Quantum Max Cut on a 4-regular graph with 11 vertices and 22 edges

On 11 qubits, hᵢⱼ = (1 − SWAPᵢⱼ)/2 projects on a singlet. Bound the top eigenvalue λ of Σ hᵢⱼ over the 22 edges 1–2, 1–6, 1–7, 1–11, 2–3, 2–5, 2–10, 3–4, 3–8, 3–9, 4–5, 4–6, 4–11, 5–6, 5–8, 6–7, 7–8, 7–10, 8–9, 9–10, 9–11, 10–11.

Bounds are rounded outwards (lower ones down, upper ones up). Percentages come from the printed bounds, and the share of λ that the matching achieves is rounded down.

Any state's score bounds λ from below. A maximum cut, {1,3,5,6,8,10,11} | {2,4,7,9}, misses 1–6, 1–11, 3–8, 5–6, 5–8, 10–11, and scores 16/2 as a product state. Singlets on the matching 1–11, 2–10, 3–9, 4–6, 5–8 leave 1/4 on the other edges, and score 5 + 17/4 = 9.25.

From above, a star of d edges has Σh ≤ (d+1)/2, so the positive parts of 2⟨h⟩ − 1 form a fractional matching. Its dual, yᵢ + yⱼ ≥ 1 with y = 1/2 on every vertex, gives λ ≤ (22 + 5.5)/2 = 13.75.

Squares of Hermitian operators are nonnegative, and expand by h² = h and {hᵢⱼ, hᵢₖ} = (hᵢⱼ + hᵢₖ − hⱼₖ)/2. Images are under the 4 symmetries generated by (1 3)(4 11)(5 10)(6 9)(7 8) and (1 5)(3 10)(4 7)(8 11).
  (5 − 2(h₁,₂ + h₁,₆) − h₁,₇ − 3h₁,₁₁)² = 25 − 10(h₁,₂ + h₁,₆) − 5.5h₁,₇ − 13.5h₁,₁₁ − 2h₂,₆ − (h₂,₇ + h₆,₇) − 3(h₂,₁₁ + h₆,₁₁) − 1.5h₇,₁₁, weight 4, 4 images
  (5 − 2(h₁,₂ + h₂,₃ + h₂,₅ + h₂,₁₀))² = 25 − 10(h₁,₂ + h₂,₃ + h₂,₅ + h₂,₁₀) − 2(h₁,₃ + h₁,₅ + h₁,₁₀ + h₃,₅ + h₃,₁₀ + h₅,₁₀), weight 7
  (6 − h₁,₇ − 2h₆,₇ − 3(h₇,₈ + h₇,₁₀))² = 36 − 7h₁,₇ − 13h₆,₇ − 18(h₇,₈ + h₇,₁₀) − h₁,₆ − 1.5(h₁,₈ + h₁,₁₀) − 3(h₆,₈ + h₆,₁₀) − 4.5h₈,₁₀, weight 3, 4 images
  (3 − 2(h₁,₆ + h₁,₇ + h₆,₇))² = 9 − 6(h₁,₆ + h₁,₇ + h₆,₇), weight 11, 4 images
The weighted sum is ≥ 0, with constant 4×4×25 + 7×25 + 4×3×36 + 4×11×9 = 1403. Dropping non-edges, each coefficient of −h should reach 108:
  1–2, 2–3, 2–5, 2–10: 4×10 + 7×10 = 110
  1–6, 3–9, 5–6, 9–10: 4×10 + 3×1 + 11×6 = 109
  1–7, 3–8, 4–5, 10–11: 4×5.5 + 3×7 + 11×6 = 109
  1–11, 3–4, 5–8, 7–10: 4×13.5 + 3×18 = 108
  4–6, 6–7, 8–9, 9–11: 4×1 + 3×13 + 11×6 = 109
  4–11, 7–8: 2×3×18 = 108
So λ ≤ 1403/108 < 12.9908.

Diagonalization certifies 11.2506 ≤ λ ≤ 11.2507. Measured from the lower end, the stars are 22% off and these squares 15%. At level k of a hierarchy, a semidefinite program finds the best sum of squares of degree-k polynomials in Paulis or swaps:
  Pauli level 1 (18 moments): λ ≤ 15.9833, 42% off
  swap level 1 (288 moments): λ ≤ 11.9363, 6.1% off
  Pauli level 2 (288 moments, 0.3 s): λ ≤ 11.7249, 4.2% off
  swap level 1 plus products of two edges (1790 moments, 8 s): λ ≤ 11.2651, 0.13% off

Uncertified ⟨h⟩ at swap level 1 (in brackets, the top eigenstate), for one edge of each symmetry class: 0.57 (0.57) on 1–2, 0.56 (0.57) on 1–6, 0.39 (0.28) on 1–7, 0.65 (0.53) on 1–11, 0.50 (0.50) on 4–6, 0.61 (0.73) on 4–11. The relaxation puts 17.832 on the 55 pairs within {1…11}, where a total spin ≥ 1/2 allows (11 − 1)(11 + 3)/8 = 17.5. That constraint alone gives 11.7976, closing 20% of the gap.

Total spin 11/2 scores 0. For each lower total spin S, the top eigenvalue, and its bound from swap level 1 with ⟨hS²⟩ = S(S+1)⟨h⟩ imposed:
  S = 9/2, irrep [10,1], dimension 11 − 1 = 10: x/2 ≈ 3.366, where x² − 10x + 22 = 0; bound 3.580
  S = 7/2, irrep [9,2], dimension 55 − 11 = 44: 6.338; bound 6.728
  S = 5/2, irrep [8,3], dimension 165 − 55 = 110: 8.716; bound 9.144
  S = 3/2, irrep [7,4], dimension 330 − 165 = 165: 10.389; bound 10.834
  S = 1/2, irrep [6,5], dimension 462 − 330 = 132: 11.251; bound 11.792
Only S = 1/2 has a bound reaching λ.

By the printed squares alone, the matching achieves 9.25/12.9908 ≥ 71.2% of λ.